Making a bootstrap see the offset charge of a loop of three Josephson junctions

Superconducting islands 1 and 2 and the ground, 0, are joined by the junctions 1–0 (area 2), 1–2 (flux phase π) and 2–0. A junction of the default area, 1, has capacitance C and Josephson energy 1, in units of e²/2C. H = 4(n − g)ᵀc⁻¹(n − g) + V, where c is the capacitance matrix in units of C, nⱼ = −i ∂/∂φⱼ counts Cooper pairs, with no cut-off, the offset charges are g = (0.2, 0.75), and
  V = −2 cos φ₁ − cos φ₂ + cos(φ₁ − φ₂).
Bound the ground energy E₀.

Bounds, including those on the charging energy, ε and the shift, are rounded outwards (lower ones down, upper ones up). Gaps and percentages come from the printed numbers.

Here c = [3, −1; −1, 2], so the charging energy at g = 0 is 1.6n₁² + 1.6n₁n₂ + 2.4n₂². With the offsets it is 1.6n₁² + 1.6n₁n₂ + 2.4n₂² − 1.84n₁ − 3.92n₂ + 1.654. With uⱼ = exp(iφⱼ), n − g has the same commutators as n, so squares alone can't prove more than the ground energy at g = 0. But charges are integers, which makes each of these products P nonnegative:
  n₁(n₁ − 1), n₂(n₂ − 1), (n₁ + n₂)(n₁ + n₂ − 1), (n₁ − n₂)(n₁ − n₂ + 1)

Subtracting
  0.8n₂(n₂ − 1)
leaves the charging energy 1.6n₁² + 1.6n₁n₂ + 1.6n₂² − 1.84n₁ − 3.12n₂ + 1.654, which is at least 0.1166 for all real n. Its offset can only raise the energy, so E₀ ≥ 0.1166 + min ε, where ε is the local energy of any exp F under 1.6n₁² + 1.6n₁n₂ + 1.6n₂² + V. Take
  F = 0.7 cos φ₁ + 0.3 cos φ₂ − 0.3 cos(φ₁ − φ₂)
  ∂₁F = −0.7 sin φ₁ + 0.3 sin(φ₁ − φ₂)
  ∂₂F = −0.3 sin φ₂ − 0.3 sin(φ₁ − φ₂)
  ε = −0.536 − 0.808 cos φ₁ − 0.352 cos φ₂ + 0.392 cos 2φ₁ + 0.168 cos(φ₁ + φ₂) + 0.352 cos(φ₁ − φ₂) + 0.072 cos 2φ₂ − 0.168 cos(2φ₁ − φ₂) − 0.072 cos(φ₁ − 2φ₂) + 0.072 cos(2φ₁ − 2φ₂)
A sum of squares proves ε ≥ −1.18, so E₀ ≥ −1.0634. With more harmonics,
  F = 0.79 cos φ₁ + 0.32 cos φ₂ − 0.03 cos 2φ₁ − 0.01 cos(φ₁ + φ₂) − 0.32 cos(φ₁ − φ₂) + 0.01 cos(2φ₁ − φ₂)
  ε = −0.66648 − 0.56288 cos φ₁ − 0.26536 cos φ₂ + 0.30728 cos 2φ₁ + 0.13888 cos(φ₁ + φ₂) + 0.26536 cos(φ₁ − φ₂) + 0.08192 cos 2φ₂ − 0.07608 cos 3φ₁ − 0.03432 cos(2φ₁ + φ₂) − 0.13888 cos(2φ₁ − φ₂) − 0.00768 cos(φ₁ + 2φ₂) − 0.08168 cos(φ₁ − 2φ₂) + 0.00288 cos 4φ₁ + 0.00144 cos(3φ₁ + φ₂) + 0.03432 cos(3φ₁ − φ₂) + 0.00024 cos(2φ₁ + 2φ₂) + 0.08192 cos(2φ₁ − 2φ₂) − 0.00144 cos(4φ₁ − φ₂) − 0.00768 cos(3φ₁ − 2φ₂) + 0.00024 cos(4φ₁ − 2φ₂)
Now ε ≥ −1.08, so E₀ ≥ −0.9634. On the charge states (−1, 1), (0, 0), (0, 1), (1, 0), (1, 1),
  H = [1.974, 0.5, −1, 0, 0; 0.5, 1.654, −0.5, −1, 0; −1, −0.5, 0.134, 0.5, −1; 0, −1, 0.5, 1.414, −0.5; 0, 0, −1, −0.5, 1.494],
and the vector (0.35, 0.1, 1, −0.09, 0.43) gives E₀ ≤ −0.738.

Level L imposes ⟨O†O⟩ ≥ 0 on products of up to L of V's exponentials, or up to L − 1 and one charge, and ⟨O†PO⟩ ≥ 0 on products of up to L − 1. The duals are checked exactly. The gap is the distance to the best upper bound, relative to the shift E₀(g) − E₀(0) ≈ 0.121.

L | free moments | lower bound without P | with P | gap | seconds
1 | 20 | −1.17 | −1.09 | 2.2 | 0.02
2 | 98 | −0.9666 | −0.8485 | 0.16 | 0.3
3 | 248 | −0.9529 | −0.8324 | 0.022 | 5

A trial state with all |nⱼ| ≤ 15 gives E₀ ≤ −0.8297. At g = 0, the last bound without P and a similar trial state put E₀(0) in [−0.9529, −0.9506], so the shift lies in [0.1182, 0.1232]. At level 2 the heaviest term with P is about 0.83 O†PO, with P = n₂(n₂ − 1) and O ≈ 1 + 0.1u₁ − 0.1u₂ − 0.1u₂⁻¹ + 0.1u₁⁻¹ + 0.1u₁u₂⁻¹ + 0.1u₁⁻¹u₂, rounded to tenths and without any smaller terms.

kept at level 2 (selected cases) | lower bound | part of the full gain
no P | −0.9666 | 0%
only ⟨P⟩ ≥ 0 | −0.8719 | 80.2%
only single islands' P | −0.8485 | 100%
only P = n₁(n₁ − 1) | −0.9567 | 8.4%
only P = n₂(n₂ − 1) | −0.8485 | 100%
only P = (n₁ + n₂)(n₁ + n₂ − 1) | −0.9666 | 0%
everything | −0.8485 | 100%

The last optimum without P has ⟨n⟩ = g, and its least ⟨P⟩ is ⟨n₂(n₂ − 1)⟩ = −0.16, which no integer charge allows.

As the first offset varies, with the products P shifted to follow it:

g₁ | E₀, from level 2 and a trial state
0 | [−0.847, −0.825]
0.4 | [−0.823, −0.804]
0.6 | [−0.7919, −0.7826]
0.8 | [−0.813, −0.796]